Contact forces on a line: energy bounds for ABCD with masses 4 : 1 : 6 : 1

Particles on a continuous line, at zero total momentum, have H = Σpᵢ²/2mᵢ − Σgᵢⱼ δ(xᵢ − xⱼ), with ħ = 1, masses m_A = 4, m_B = 1, m_C = 6 and m_D = 1, and couplings g_AB = 1, g_AC = 2, g_AD = 2, g_BC = 1, g_BD = 3 and g_CD = 0. Bound the bottom E of the spectrum of ABCD, and test its stability.

Bounds given as decimals are rounded outwards (lower ones down, upper ones up), and decimal values of ε down. Percentages come from the printed numbers.

Pairs. If the kinetic energy is shared out as Σaᵢⱼpᵢⱼ², with pᵢⱼ conjugate to xᵢ − xⱼ, each attractive pair contributes at least −g²/4a. With μ the reduced mass, the naive a = 1/(6μ) drops the pairs' overall motion, and Hall and Post's a = (mᵢ + mⱼ)/(2μΣm) does not. Their optimized version also mixes spectators' momenta into each pᵢⱼ (particles are numbered alphabetically). Percentages are gaps to the best upper bound, relative to its size.
The attractive pairs AB, AC, AD, BC and BD get a = (5/24, 5/72, 5/24, 7/36, 1/3) and E ≥ −6/5 − 72/5 − 24/5 − 9/7 − 27/4 ≥ −28.44 (134%), or a = (25/96, 25/144, 25/96, 49/144, 1/6) and E ≥ −24/25 − 144/25 − 96/25 − 36/49 − 27/2 ≥ −24.80 (104%). With p₁₂ = (p₁ − p₂)/2 + (31/83)p₃ + (77/498)p₄, p₁₃ = (p₁ − p₃)/2 − (1/124)p₂ + (9/124)p₄, p₁₄ = (p₁ − p₄)/2 + (71/486)p₂ + (95/243)p₃, p₂₃ = (p₂ − p₃)/2 − (187/496)p₁ − (17/124)p₄ and p₂₄ = (p₂ − p₄)/2 − (3/320)p₁ + (1/160)p₃, the shares can be a = (0.20064, 0.19732, 0.39255, 0.19575, 0.66937), rounded down, and E ≥ −13.50 (11%).

Orderings. Cut space into the orderings of the particles, and split each contact's g into shares y and y′ for the two orderings that meet there. In one ordering, give the particles numbers u that step up by y from left to right. Completing the squares |∂ᵢΨ + 2mᵢuᵢΨ|², with Σmu shifted to 0, absorbs those shares and leaves the energy ε = −2[Σmu² − (Σmu)²/Σm], so E ≥ min ε. One choice is y = g/2. Another is Barta's, 2mᵢuᵢ = −∂ᵢ ln ψ for ψ = exp(−Σκᵢⱼ|xᵢ − xⱼ|) with κ = μg, and then ε is ψ's local energy. Mirror images are counted together.
Here κ = 4/5 (AB), 24/5 (AC), 8/5 (AD), 6/7 (BC), 3/2 (BD) and 0 (CD).
ordering | ε for y = g/2 | 2mu from ψ | its ε
ABCD | −41/8 | −36/5, −109/70, 198/35, 31/10 | −15.17
ABDC | −515/24 | −36/5, −109/70, 31/10, 198/35 | −15.17
ACBD | −129/8 | −36/5, 138/35, 11/70, 31/10 | −12.60
ACDB | −275/24 | −36/5, 138/35, 1/10, 221/70 | −12.77
ADBC | −1091/24 | −36/5, 1/10, 101/70, 198/35 | −10.20
ADCB | −155/24 | −36/5, 1/10, 138/35, 221/70 | −12.77
BACD | −179/24 | −221/70, −28/5, 198/35, 31/10 | −16.38
BADC | −179/24 | −221/70, −28/5, 31/10, 198/35 | −16.38
BCAD | −275/24 | −221/70, −138/35, 4, 31/10 | −13.09
BDAC | −611/24 | −221/70, −1/10, −12/5, 198/35 | −8.38
CABD | −443/24 | −198/35, 12/5, 11/70, 31/10 | −8.21
CBAD | −227/24 | −198/35, −101/70, 4, 31/10 | −10.52
Halving is limited by ADBC, where u = (0, 1, 5/2, 3) and E ≥ −2[245/4 − (43/2)²/12] = −1091/24 (273%). Barta's choice is limited by BACD, and gives E ≥ −16.38 (35%).

Best shares. Maximizing min ε, with y + y′ ≥ g at each contact, is a convex problem, whose solution is rounded here. The last column compares its multipliers with the orderings' probabilities in the best one-term trial state, each rounded so that they add up to 1.
ordering | y | ε | probability
ABCD | 0.282, 0.994, 0.93 | −12.28 | 0.054 / 0.048
ABDC | 0.162, 2.025, −0.93 | −12.28 | 0.028 / 0.025
ACBD | 1.083, 0.006, 1.453 | −12.28 | 0.109 / 0.110
ACDB | 1.113, −0.131, 1.547 | −12.29 | 0.110 / 0.114
ADBC | 0.757, 0.975, −0.222 | −12.28 | 0.028 / 0.029
ADCB | 1.071, 0.131, 1.222 | −12.28 | 0.059 / 0.058
BACD | 0.718, 1.072, 0.805 | −12.27 | 0.134 / 0.111
BADC | 0.838, 1.835, −0.805 | −12.29 | 0.065 / 0.057
BCAD | 0.995, 0.928, 0.929 | −12.28 | 0.142 / 0.128
BDAC | 1.403, 0.165, 0.887 | −12.27 | 0.106 / 0.130
CABD | 0.917, −0.043, 1.597 | −12.27 | 0.105 / 0.126
CBAD | 0.005, 1.043, 1.243 | −12.27 | 0.060 / 0.064
So E ≥ −12.29, and with six decimals in y, E ≥ −12.274 (0.80%, 0.09 s).

Upper bounds. The state exp(−Σ c × gap between neighbours) is continuous if each rate c depends only on the two groups that the gap separates, and an ordering then has weight Π1/c, as does its mirror image.
Barta's ψ has c = 36/5 (A|BCD), 221/70 (B|ACD), 198/35 (C|ABD), 31/10 (D|ABC), 613/70 (AB|CD), 114/35 (AC|BD) and 71/10 (AD|BC), and the weighted mean of its unrounded ε gives E ≤ −11.96. Rates (7.1, 3.1, 6.2, 3.2, 8.4, 3.7, 7.3) give −12.090, and a sum of six such terms gives −12.177 (6.4 s).

Result. The same method bounds the fragments, whose energies are the break-up thresholds. For the whole cluster, −12.274 ≤ E ≤ −12.177. The thresholds obey E(BD) + E(AC) ≥ −7.050, E(ACD) ≥ −6.556, E(ABC) ≥ −6.354 and E(ABD) ≥ −5.533, and the rest are no lower than the last, so ABCD is stable by at least 5.1.